The saturation field of the spin-(1, 3/2) XX bond-alternating chain with single-ion anisotropy

Each cell n ∈ ℤ has spins aₙ and bₙ of lengths 1 and 3/2 (ħ = 1), and

H = H₀ − h Sᶻ_total, with H₀ = Σₙ [aˣₙbˣₙ + aʸₙbʸₙ + 0.75 (bˣₙaˣₙ₊₁ + bʸₙaʸₙ₊₁) − (aᶻₙ)² − (bᶻₙ)²].

Bracket h_sat, the least h at which the polarized state is a ground state.

Bounds and percentage ranges are rounded outwards (lower ends down, upper ends up), but values after ≈ are rounded to the nearest. Excesses come from the printed numbers.

The polarized state has ⟨H₀⟩ = −1 − 9/4 = −3.25 per cell. A magnon (one spin lowered by a step) of momentum k costs an eigenvalue of h + T, where the Hermitian matrix T has

T_aa = 1, T_bb = 2, T_ab = √6 (0.5 + 0.375 e^(−ik)).

With u = cos k, det(h + T) = h² + 3h − 2.25u − 11/32. This is h² + 3h − 83/32 at k = 0 and h² + 3h + 61/32 at k = π. Over all k, the largest root in h occurs at k = 0. Below it a magnon lowers the energy, so h_sat ≥ h₁ = (−12 + √310)/8 ≈ 0.70085.

For each spin let ν = s − Sᶻ and β = S⁺/√(2s). Then, summing the quadratic form over sites, H = const + β†(h + T)β + V, with

V = Σₙ [(h − 1) ν(aₙ)(ν(aₙ) − 1)/2 + (h − 1) ν(bₙ)(ν(bₙ) − 1)/3].

Magnons attract through ν(aₙ)(ν(aₙ) − 1) and ν(bₙ)(ν(bₙ) − 1), so h₁ might not suffice.

N magnons that change H₀ by E prove h_sat ≥ −E/N. A site named twice is lowered twice. Each row below limits the span from the first magnon to the last, in sites ordered a₁, b₁, a₂, …, which cramps the larger N.

N | greatest span | states | momentum | mean span | h_sat ≥ | above h₁?
2 | 48 | 98 | 0 | 3.4 | 0.7174 | yes
3 | 24 | 649 | 0 | 8.6 | 0.7162 | yes
4 | 12 | 884 | 0 | 6.8 | 0.6998 | no
5 | 8 | 856 | 0 | 5.5 | 0.6391 | no
6 | 6 | 605 | 0 | 4.5 | 0.5341 | no

The two magnons favour a₁a₁ (19%), a₁a₂ (10%) and a₁b₁ (8.6%), with the rest spread over other configurations. A matrix-product state of bond dimension 16 has ⟨H₀⟩ ≤ −3.53504 and ⟨Sᶻ⟩ ≥ 2.10562 per cell, which gives h_sat ≥ (−3.25 + 3.53504)/(2.5 − 2.10562) ≥ 0.7227.

From above, H is the sum of the translates of

K = aˣ₁bˣ₁ + aʸ₁bʸ₁ + (3/4) (bˣ₁aˣ₂ + bʸ₁aʸ₂) − (1/2) [(aᶻ₁)² + (aᶻ₂)²] − (bᶻ₁)² − h[(1/2) (aᶻ₁ + aᶻ₂) + bᶻ₁],

whose polarized state lies below all its states with 1, 2, 3 and 4 magnons beyond h ≈ 0.722, 0.789, 0.649 and 0.535 respectively (no larger number needs more than the highest of these), so h_sat ≤ 0.789. Longer runs of sites, and added terms that cancel between translates, give these upper bounds:

best cluster tried of each length | equal shares | best terms added | excess over 0.7227 | time
a₁b₁a₂ | 0.789 | 0.770 | 6.5% | 0.07 s
a₁…b₂ | 1.00001 | 0.760 | 5.2% | 0.2 s
a₁…a₃ | 0.869 | 0.750 | 3.8% | 0.4 s
a₁…b₃ | 0.912 | 0.745 | 3.1% | 6 s

So 0.7227 ≤ h_sat ≤ 0.745, which exceeds h₁ by 3.1 to 6.3%. The lower bound comes from the matrix-product state, and the upper from the row a₁…b₃, by separate certificates that are not printed.

With coupling g on (aᶻₙ)² + (bᶻₙ)², and 2, 3 and 4 magnons kept within spans of only 32, 16 and 10 sites, which can understate or hide their binding:

g | h₁ | reached at | from 2 to 4 magnons | best upper bound on a₁…a₃
−0.25 | (−3 + √295)/8 ≈ 1.7719 | k = 0 | not needed | 1.7720
−0.5 | (−6 + √298)/8 ≈ 1.4078 | k = 0 | not needed | 1.4079
−1.5 | (−18 + √330)/8 ≈ 0.0207 | k = 0 | 0.3675 (N = 2) | 0.3969